A strict-correlation bound on the ground state of three electrons hopping on 11 sites of a square lattice

A finite lattice model has three spin-polarized electrons, at most one per site. The sites are A (0,0), B (1,0), C (2,0), D (3,0), E (0,1), F (1,1), G (2,1), H (3,1), J (1,2), K (2,2), L (3,2):

  A B C D
  E F G H
    J K L

The Coulomb pair energy 36/r is rounded to w = 36, 25, 18, 16, 13, 12, 11, 10 at squared distances r² = 1, 2, 4, 5, 8, 9, 10, 13. A neutralizing background, −(3/11)Σ_j w_ij, gives the rounded site energies v = A −53, B −65, C −66, D −55, E −56, F −73, G −76, H −63, J −60, K −65, L −54. With n_i counting the particles on site i, the Hamiltonian is Ĥ = T + Σ v_i n_i + W, where W is the total repulsion and T hops with amplitude −t = −5 along the bonds AB, AE, BC, BF, CD, CG, DH, EF, FG, FJ, GH, GK, HL, JK, KL. E₀ is its lowest eigenvalue.

Bounds are rounded outwards (lower ones down, upper ones up). Gaps come from the printed numbers.

The pair energies are
   B  C  D  E  F  G  H  J  K  L
A 36 18 12 36 25 16 11 16 13 10
B    36 18 25 36 25 16 18 16 13
C       36 16 25 36 25 16 18 16
D          11 16 25 36 13 16 18
E             36 18 12 25 16 11
F                36 18 36 25 16
G                   36 25 36 25
H                      16 25 36
J                         36 18
K                            36

Upper bounds. Without hopping, the best configuration (list of occupied sites) is BHJ, with repulsion 16 + 18 + 16 = 50 and site energy −188, so E₀ ≤ −138. A trial vector from diagonalizing 165 states gives E₀ ≤ −160.82, with ⟨n⟩ = A 0.21, B 0.31, C 0.32, D 0.30, E 0.21, F 0.31, G 0.16, H 0.31, J 0.23, K 0.49, L 0.15. Gaps are relative to the 22.82 that hopping gains.

Lower bounds. For any potential u, Ĥ = (T + Σ (v_i + u_i) n_i) + (W − Σ u_i n_i). The first part describes free fermions, and is at least the sum of its lowest filled levels, which are rounded down here. The second is classical, and is at least its minimum over the 165 configurations.
1. Take u = 0. The filled levels sum to −84.56 − 74.99 − 70.82 = −230.37. The classical minimum is 40, at ADL (tied with DEL). So E₀ ≥ −190.37 (gap 129%).
2. Take u = −v, which leaves bare hopping. The filled levels sum to −14.74 − 9.46 − 7.25 = −31.45. The classical minimum is 50 − 188 = −138, at BHJ. So E₀ ≥ −169.45 (gap 38%).
3. Take the mean field of the trial occupations, Σ_{j≠i} w_ij ⟨n_j⟩, rounded and shifted: u = (0, 11, 12, 3, 4, 18, 30, 8, 11, 4, 8). The filled levels sum to −68.11 − 63.87 − 61.45 = −193.43. The classical minimum is 54 − 42 = 12, at EGL. So E₀ ≥ −181.43 (gap 90%).
4. Maximize over u, which is Kohn–Sham theory with the strictly correlated functional, and round: u = (1, 11, 13, 2, 2, 20, 26, 9, 6, 11, 0). The filled levels sum to −67.63 − 62.92 − 60.79 = −191.34. The classical minimum is 49 − 25 = 24, at ACK (tied with 10 others). So E₀ ≥ −167.34 (gap 29%).

Before u is rounded, mixtures of the free ground states and of the classical minima share one density, A 0.16, B 0.31, C 0.31, D 0.28, E 0.20, F 0.33, G 0.18, H 0.32, J 0.31, K 0.38, L 0.22 (uncertified). The determinant of the filled levels is itself a trial state, with energy at most −157.9. The gap of 6.52 has two sources: the trial vector lies 1.80 above step 4's sum of levels and 4.72 above its classical minimum. Eight of the vector's likeliest configurations are
configuration | repulsion W | Σu | W − Σu above its minimum | probability
BHJ | 16 + 18 + 16 = 50 | 26 | 0 | 0.054
DFK | 16 + 16 + 25 = 57 | 33 | 0 | 0.054
CFK | 25 + 18 + 25 = 68 | 44 | 0 | 0.050
CEK | 16 + 18 + 16 = 50 | 26 | 0 | 0.049
BHK | 16 + 16 + 25 = 57 | 31 | 2 | 0.048
BDK | 18 + 16 + 16 = 50 | 24 | 2 | 0.045
CFL | 25 + 16 + 16 = 57 | 33 | 0 | 0.036
DEK | 11 + 16 + 16 = 43 | 15 | 4 | 0.033

Changing the hopping, with u optimized anew and each gap relative to that hopping's gain:
t | E₀ ≥, with u = 0 | E₀ ≥, best u | E₀ ≤ | gap
1 | −176.2 | −142.63 | −139.57 | 195%
2 | −178.6 | −148.68 | −143.98 | 79%
5 | −190.4 | −167.34 | −160.82 | 29%
8 | −206.1 | −186.11 | −178.89 | 18%
20 | −277.8 | −261.48 | −253.27 | 7.1%
80 | −653.2 | −638.71 | −629.85 | 1.8%